A strict-correlation bound on the ground state of six electrons hopping on 8 sites of a Lieb lattice

A finite lattice model has six spin-½ electrons, at most two per site. The sites are A (0,0), B (1,0), C (0,1), D (0,2), E (1,2), F (2,2), G (0,3), H (2,3):

  A B
  C
  D E F
  G   H

The softened Coulomb pair energy 120/√(r² + 1) is rounded to w = 85, 69, 54, 49, 40, 38, 36, 32 at squared distances r² = 1, 2, 4, 5, 8, 9, 10, 13. A pair on one site has w = 120. An attraction −w to each of D, F and G (−120 on the site itself) gives the rounded site energies v = A −132, B −134, C −188, D −259, E −239, F −223, G −254, H −188. With n_i counting the particles on site i, the Hamiltonian is Ĥ = T + Σ v_i n_i + W, where W is the total repulsion and T hops with amplitude −t = −5 along the bonds AB, AC, CD, DE, DG, EF, FH. E₀ is its lowest eigenvalue.

Bounds are rounded outwards (lower ones down, upper ones up). Gaps come from the printed numbers.

The pair energies are
    A   B   C   D   E   F   G   H
A 120  85  85  54  49  40  38  32
B     120  69  49  54  49  36  36
C         120  85  69  49  54  40
D             120  85  54  85  49
E                 120  85  69  69
F                     120  49  85
G                         120  54
H                             120

Upper bounds. Without hopping, the best configuration (list of occupied sites) is ADFGGH, with repulsion 886 and site energy −1310, so E₀ ≤ −424. A trial vector from diagonalizing 3136 states of least |S_z| gives E₀ ≤ −438.80, with ⟨n⟩ = A 0.64, B 0.34, C 0.07, D 1.07, E 0.04, F 1.28, G 1.86, H 0.70. Gaps are relative to the 14.80 that hopping gains.

Lower bounds. For any potential u, Ĥ = (T + Σ (v_i + u_i) n_i) + (W − Σ u_i n_i). The first part describes free fermions, and is at least the sum of its lowest filled levels, which are rounded down here. The second is classical, and is at least its minimum over the 784 configurations.
1. Take u = 0. The filled levels sum to −2·263.14 − 2·251.51 − 2·239.24 = −1507.78. The classical minimum is 795, at ABDFGH. So E₀ ≥ −712.78 (gap 1851%).
2. Take u = −v, which leaves bare hopping. The filled levels sum to −2·10.00 − 2·7.08 − 2·5.00 = −44.16. The classical minimum is 886 − 1310 = −424, at ADFGGH. So E₀ ≥ −468.16 (gap 198%).
3. Take the mean field of the trial occupations, Σ_{j≠i} w_ij ⟨n_j⟩ + 60⟨n_i⟩, rounded and shifted: u = (0, 12, 90, 109, 156, 57, 69, 65). The filled levels sum to −2·185.72 − 2·166.88 − 2·150.15 = −1005.50. The classical minimum is 931 − 548 = 383, at BCEEGH. So E₀ ≥ −622.50 (gap 1241%).
4. Maximize over u, which is Kohn–Sham theory with the strictly correlated functional, and round: u = (0, 4, 64, 121, 122, 83, 111, 48). The filled levels sum to −2·146.84 − 2·145.39 − 2·138.18 = −860.82. The classical minimum is 897 − 485 = 412, at ADEFGH (tied with ADFGGH, BCDFGH and BDFGGH). So E₀ ≥ −448.82 (gap 68%).

Before u is rounded, mixtures of the free ground states and of the classical minima share one density, A 0.71, B 0.29, C 0.29, D 1.00, E 0.08, F 1.00, G 1.64, H 1.00 (uncertified; rounding makes them total 6.01). The determinant of the filled levels is itself a trial state, with energy at most −404.5, which is worse than not hopping at all. The gap of 10.02 has two sources: the trial vector lies 6.04 above step 4's sum of levels and 3.98 above its classical minimum. Eight of the vector's likeliest configurations are
configuration | repulsion W | Σu | W − Σu above its minimum | probability
ADFGGH | 886 | 474 | 0 | 0.333
ADFFGG | 924 | 509 | 3 | 0.183
BDFGGH | 890 | 478 | 0 | 0.180
BDFFGG | 933 | 513 | 8 | 0.067
ADDFGH | 902 | 484 | 6 | 0.056
BDDFGH | 903 | 488 | 3 | 0.041
ADDFFG | 950 | 519 | 19 | 0.016
BCFGGH | 834 | 421 | 1 | 0.015

Changing the hopping, with u optimized anew and each gap relative to that hopping's gain:
t | E₀ ≥, with u = 0 | E₀ ≥, best u | E₀ ≤ | gap
2 | −709.7 | −431.29 | −427.67 | 98.6%
5 | −712.8 | −448.82 | −438.80 | 68%
15 | −739.8 | −521.02 | −496.35 | 34%
50 | −930.0 | −808.00 | −767.26 | 12%
200 | −2193.2 | −2104.56 | −2063.36 | 2.5%